Choosing moments to bound the energy of a seven-site piece of the triangular lattice in the extended Hubbard model

The sites, with one orbital each, lie on a triangular grid:

 1   2   3
       4   5   6
             7

The nine nearest-neighbour bonds are 1–2–…–7, 2–4, 3–5 and 5–7. The Hamiltonian is H = −t Σ hᵢⱼ + U Σ nᵢ↑nᵢ↓ + V Σ (nᵢ − 1)(nⱼ − 1), where hᵢⱼ = Σσ (c†ᵢσ cⱼσ + h.c.) hops along a bond. Here t = 1, U = 12 and V = 3 on the bonds, so energies are in units of t.

E₀ is the lowest energy of this finite lattice model with five electrons. Which of 10 families of constraints raise a lower bound on it most cheaply?

Bounds are rounded outwards (lower ones down, upper ones up), and in the table of candidates, shares between 1.5% and 2% are rounded down. Unless stated otherwise, gaps and percentages come from the printed numbers.

The one-electron levels are −2.885, −1.635, −0.434, 1 (three times) and 1.954, so five free electrons leave an open shell, with one in the orbital at −0.434, at a total of −9.47. With the interaction, the best determinant found gives E₀ ≤ −4.077, and a Lanczos vector of spin 1/2 over 735 determinants gives E₀ ≤ −5.747. Their difference, 1.670, serves as the correlation energy.

A ground state chosen with total Sᶻ = ½ makes the matrix ⟨A†B⟩ positive semidefinite for A, B in any list of operators, and has ⟨A†(Σnᵢ − 5)⟩ = ⟨A†(Sᶻ − ½)⟩ = 0, so the least ⟨H⟩ under these conditions is a lower bound. The first list has 1, cᵢσ, nᵢ, nᵢ↑nᵢ↓, cᵢ↑cᵢ↓, the spins Sᵢ and their adjoints. Averaging over the four permutations of the sites that preserve H leaves 165 unknown moments, and the bound is −10.066. No state has the optimal moments found. They make site 5 empty, single and double with probabilities p₀ = 0.135, p₁ = 0.865 and p₂ = 0.000, for which Cauchy–Schwarz limits √(⟨h₃₅⟩² + ⟨h₄₅⟩² + ⟨h₅₆⟩² + ⟨h₅₇⟩²) to √(8p₁)(√p₀ + √p₂) = 0.97, yet they have √(0.730² + 0.730² + 1.153² + 1.153²) = 1.93.

At site 2 the equations of motion are
  [c₂↑, H] = −c₁↑ − c₃↑ − c₄↑ + 12n₂↓c₂↑ + φc₂↑,
  [n₂↓c₂↑, H] = 12n₂↓c₂↑ + φn₂↓c₂↑ − (n₂↓c₁↑ − S⁻₂c₁↓ + c†₁↓c₂↑c₂↓) − (n₂↓c₃↑ − S⁻₂c₃↓ + c†₃↓c₂↑c₂↓) − (n₂↓c₄↑ − S⁻₂c₄↓ + c†₄↓c₂↑c₂↓),
where φ = 3(n₁ − 1) + 3(n₃ − 1) + 3(n₄ − 1) is the potential of the other sites.
They suggest some of these 10 candidates, each taken together with adjoints, spin-rotated images and i ↔ j:
- Hubbard operators: nᵢ↓cᵢ↑ on the 7 sites
- hops: Σσ c†ᵢσ cⱼσ on the 9 bonds
- singlet pairs: cᵢ↑cⱼ↓ − cᵢ↓cⱼ↑ on the 9 bonds
- spin-dressed electrons: Sᶻᵢcⱼ↑ + S⁻ᵢcⱼ↓ on the 9 bonds
- charge-dressed electrons: nᵢcⱼ↑ on the 9 bonds
- exchange operators: Sᵢ·Sⱼ on the 9 bonds
- spin-dressed Hubbard operators: Sᶻᵢ(nⱼ↓ − ½)cⱼ↑ + S⁻ᵢ(nⱼ↑ − ½)cⱼ↓ on the 9 bonds
- distant spin dressings: Sᶻᵢcₖ↑ + S⁻ᵢcₖ↓ on the 7 pairs i, k two bonds apart
- distant charge dressings: nᵢcₖ↑ on the 7 pairs i, k two bonds apart
- three-site operators: the spin-½ parts of c†cc, one factor per site, on the 11 connected triples

Each round tries every candidate left. The table gives the share of the remaining gap that it closes, and in brackets the moments that it adds. Of those that close at least 2% and a third of the round's largest share, the best per added moment is kept. A row ends when its family is kept. We stop after six rounds. Figures for sets whose bounds aren't printed use unrounded values.

candidate | round 1 | round 2 | round 3 | round 4 | round 5 | round 6
Hubbard operators | 59% (68)
hops | 59% (121) | 34% (101)
singlet pairs | 42% (52) | 2% (42) | 11% (30) | 1.6% (27) | 2% (27) | 1% (27)
spin-dressed electrons | 0.1% (228) | 22% (263) | 37% (239) | 61% (349)
charge-dressed electrons | 24% (213) | 68% (239) | 52% (221)
exchange operators | 0% (82) | 0% (82) | 8% (123) | 2% (123) | 0.1% (84) | 0.1% (77)
spin-dressed Hubbard operators | 0.1% (252) | 13% (263) | 26% (263) | 26% (437) | 24% (488) | 26% (563)
distant spin dressings | 0.1% (126) | 9% (156) | 17% (150) | 11% (278) | 10% (348) | 14% (333)
distant charge dressings | 5% (120) | 25% (150) | 19% (134) | 25% (191) | 30% (276)
three-site operators | 1% (1011) | 7% (1215) | 41% (1142) | 47% (1452) | 58% (1506) | 68% (1636)

round | added | moments | largest block | seconds for the kept set | E₀ ≥ | gap/correlation energy
1 | Hubbard operators | 233 | 14 | 0.06 | −7.497 | 105%
2 | hops | 334 | 24 | 0.1 | −6.903 | 69%
3 | charge-dressed electrons | 555 | 24 | 0.3 | −6.300 | 33%
4 | spin-dressed electrons | 904 | 30 | 0.6 | −5.963 | 13%
5 | distant charge dressings | 1180 | 35 | 1.4 | −5.898 | 9.0%
6 | spin-dressed Hubbard operators | 1743 | 45 | 3.8 | −5.859 | 6.7%

The three-site operators work together with the hops: they raise the bound by 0.124 in round 2, but by 0.479 in round 3. Once the Hubbard operators are in, the gain from hops falls from 2.550 to 0.594. Leaving one family out of the final set multiplies its gap by 3.7 (Hubbard operators), 1.02 (hops), 4.4 (charge-dressed electrons), 2.6 (spin-dressed electrons), 1.47 (distant charge dressings) and 1.35 (spin-dressed Hubbard operators).

Here are some uncertified moments of the optima found, beside the symmetry-averaged trial state's. Some spin correlations are left out.

moment | round 1 | round 2 | round 6 | trial state
⟨n₁⟩ | 0.791 | 0.735 | 0.771 | 0.797
⟨n₂⟩ | 0.691 | 0.722 | 0.654 | 0.635
⟨n₃⟩ | 0.719 | 0.698 | 0.744 | 0.748
⟨n₅⟩ | 0.816 | 0.814 | 0.793 | 0.791
⟨n₆⟩ | 0.633 | 0.666 | 0.647 | 0.641
⟨n₁↑n₁↓⟩ | 0.002 | 0.002 | 0.002 | 0.002
⟨n₂↑n₂↓⟩ | 0.035 | 0.025 | 0.028 | 0.027
⟨n₃↑n₃↓⟩ | 0.022 | 0.019 | 0.023 | 0.024
⟨n₅↑n₅↓⟩ | 0.059 | 0.054 | 0.048 | 0.047
⟨n₆↑n₆↓⟩ | 0.011 | 0.012 | 0.015 | 0.016
⟨h₁₂⟩ | 0.999 | 1.022 | 0.725 | 0.715
⟨h₂₃⟩ | 0.798 | 0.721 | 0.820 | 0.844
⟨h₃₄⟩ | 0.996 | 1.079 | 1.024 | 1.043
⟨h₃₅⟩ | 0.716 | 0.720 | 0.470 | 0.425
⟨h₅₆⟩ | 0.876 | 0.840 | 0.952 | 0.988
⟨h₆₇⟩ | 1.164 | 1.131 | 1.020 | 1.034
⟨S₁·S₂⟩ | – | – | −0.069 | −0.060
⟨S₂·S₃⟩ | – | – | −0.134 | −0.134
⟨S₃·S₄⟩ | – | – | −0.341 | −0.355
⟨S₃·S₅⟩ | – | – | −0.057 | −0.043
⟨S₅·S₆⟩ | – | – | −0.222 | −0.234
⟨S₆·S₇⟩ | – | – | −0.213 | −0.208

With the multipliers checked in interval arithmetic, the families kept give −5.859 ≤ E₀ ≤ −5.747. For other values of V, here is the bracket with the first list and Hubbard operators, and the share of it that one more family closes.

V | 0 | 1.5 | 6 | 12
E₀ ≤ | −5.886 | −5.701 | −9.070 | −37.516
E₀ ≥ | −6.437 | −6.877 | −11.552 | −37.815
hops | 0% | 24% | 57% | 91%
singlet pairs | 0% | 2% | 1% | 2%
spin-dressed electrons | 72% | 36% | 12% | 7%
charge-dressed electrons | 53% | 67% | 83% | 98%
exchange operators | 0% | 0% | 0% | 0%
spin-dressed Hubbard operators | 46% | 24% | 8% | 3%
distant spin dressings | 37% | 16% | 1% | 0.3%
distant charge dressings | 11% | 25% | 57% | 64%
three-site operators | 21% | 10% | 12% | 10%